Moment hierarchy for a compass-type model on the frustrated bilayer kagome lattice, K = (−1, −1, −1)

Spins 1/2 with Pauli matrices σ = (X, Y, Z) sit on the infinite frustrated bilayer kagome lattice. Its 2D cell has six sites (A1 to A6), and A3(−1,1) is A3 shifted by (−1,1) cells. Each cell's 27 bonds form three symmetry classes:
class 1, K₁ = −1: x-bonds A1–A3, A1–A3(−1,1), A1–A4, A1–A4(0,1), A2–A5, A2–A5(1,−1), A2–A6, A2–A6(1,0), A3–A4, A3–A4(1,0), A5–A6, A5–A6(0,1) (in a layer, making separate nets)
class 2, K₂ = −1: y-bonds A1–A5, A2–A3, A4–A6 (rungs, making dimers)
class 3, K₃ = −1: x-bonds A1–A2, A1–A2(−1,1), A1–A6, A1–A6(0,1), A2–A4, A2–A4(1,0), A3–A5, A3–A5(1,−1), A3–A6, A3–A6(1,0), A4–A5, A4–A5(0,−1) (diagonals between the layers, making a connected net)
H = Σ K σᵞᵢσᵞⱼ counts each bond once. Here γ is the bond's own axis. Bound the ground-state energy per site, e.

Bounds and proved ranges are rounded outwards (lower ends down, upper ends up), and a tiny safety margin can shift even round values. Gaps and percentages come from the printed numbers.

Let k₁, k₂, k₃ be the means of ⟨σᵞσᵞ⟩ over each class. Then e = −2k₁ − 0.5 k₂ − 2k₃. A site's half of its bonds splits by axis into anticommuting sums, with norms (4, 0.5) at A1. Their squares add, so e ≥ −√(4² + 0.5²) ≥ −4.0312.

Any state bounds e from above. These repeat a unit along the given cell vectors, perhaps with commuting or disjoint gates on top, so that interval arithmetic can evaluate them on the infinite lattice.
optimized unit | repeated by | e ≤
six unentangled spins | (1,0) (0,1) | −4 + 10⁻⁶
six spins with 27 commuting gates exp(−iθSᶻSᶻ), one a bond, in local axes | (1,0) (0,1) | −4.0156
one 16-site and one 8-site cluster | (2,−2) (1,1) | −4.0156
one 12-site cluster joined by three 4-site gates | (1,0) (1,−2) | −4.0156

The matrix ⟨P†Q⟩ over any list of operators is positive semidefinite in every state. A ground state averaged over symmetries keeps its energy, so entries can be equated under translations and 24 point operations, and many vanish or coincide by spin symmetries and time reversal. Optimizing over the remaining entries, or moments, is a semidefinite program, whose dual certificate is verified in interval arithmetic. The list is centred on A1, with 1 included, and reach is the sum of an operator's sites' distances from the centre, in bonds. For example, with A1, A3, A5, A2 as sites 0 to 3, the matrix's real part includes
P \ Q | X₀ | X₁ | X₃ | iZ₀Y₂
X₀ | 1 | k₁ | k₃ | k₂
X₁ | k₁ | 1 | ⟨X₁X₃⟩ | 0
X₃ | k₃ | ⟨X₁X₃⟩ | 1 | 0
iZ₀Y₂ | k₂ | 0 | 0 | 1

rung | operators added (how many) | moments | e ≥ | relative gap to −4.0156 | uncertified k₁, k₂, k₃ | seconds
1 | X, Y, Z to reach 1 (30); H's own bond strings to reach 1 (9) | 9 | −4.0235 | 0.20% | 0.99, 0.09, 0.99 | <0.1
2 | X, Y, Z to reach 4 (270); H's own bond strings to reach 5 (149) | 402 | −4.0235 | 0.20% | 0.99, 0.09, 0.99 | 0.6
3 | other Pauli strings on bonds to reach 3 (488) | 500 | −4.0167 | 0.027% | 1.00, 0.07, 1.00 | 0.7
4 | products of spins two steps apart to reach 2 (288) | 910 | −4.0160 | 0.010% | 1.00, 0.06, 1.00 | 2
5 | three-spin products to reach 2 (972) | 1370 | −4.0157 | 0.0025% | 1.00, 0.06, 1.00 | 3
6 | X, Y, Z to reach 7 (750); H's own bond strings to reach 7 (283); other Pauli strings on bonds to reach 5 (1192); products of spins two steps apart to reach 4 (1368); three-spin products to reach 3 (2808) | 5432 | −4.0157 | 0.0025% | 1.00, 0.06, 1.00 | 88
Three-spin products live on connected triples.

Starting from rung 5's −4.0157, each group of operators is either dropped or extended by one shell, and the extensions' gains were used to choose rung 6:
operators | e ≥ if dropped | next reach (how many) | moments | e ≥ if extended
X, Y, Z | −4.0157 | 5 (402) | 1752 | −4.0157
H's own bond strings | −4.0157 | 6 (203) | 1634 | −4.0157
other Pauli strings on bonds | −4.0157 | 4 (680) | 1505 | −4.0157
products of spins two steps apart | −4.0157 | 3 (720) | 1652 | −4.0157
three-spin products | −4.0160 | 3 (2808) | 2223 | −4.0157

Rung 5 raises the −4.0312 found by hand to −4.0157, with a separate certificate that isn't printed. So −4.0157 ≤ e ≤ −4.0156. Minimizing and maximizing a mean under rung 5 and e ≤ −4.0156 bounds it too.
symmetry-averaged mean | rung 6, uncertified | best trial state | proved range
k₁ | 0.996 | 0.996 | 0.995 to 0.997
k₂ | 0.063 | 0.063 | 0.059 to 0.066
k₃ | 0.996 | 0.996 | 0.995 to 0.997

At other values of K₂, rung 5 and a state with commuting gates, its repeating unit and angles chosen afresh for each row, give these bounds, beside the rung's uncertified means:
K₂ | e ≥ | e ≤ | relative gap | k₁ | k₂ | k₃
−1.75 | −4.0481 | −4.0478 | 0.0074% | 0.99 | 0.11 | 0.99
−1.5 | −4.0353 | −4.0351 | 0.0050% | 0.99 | 0.09 | 0.99
−1.25 | −4.0245 | −4.0244 | 0.0025% | 0.99 | 0.08 | 0.99
−0.75 | −4.0088 | −4.0087 | 0.0025% | 1.00 | 0.05 | 1.00
−0.5 | −4.0040 | −4.0039 | 0.0025% | 1.00 | 0.03 | 1.00
0 | −4.0001 | −3.9999 | 0.0050% | 1.00 | 0.00 | 1.00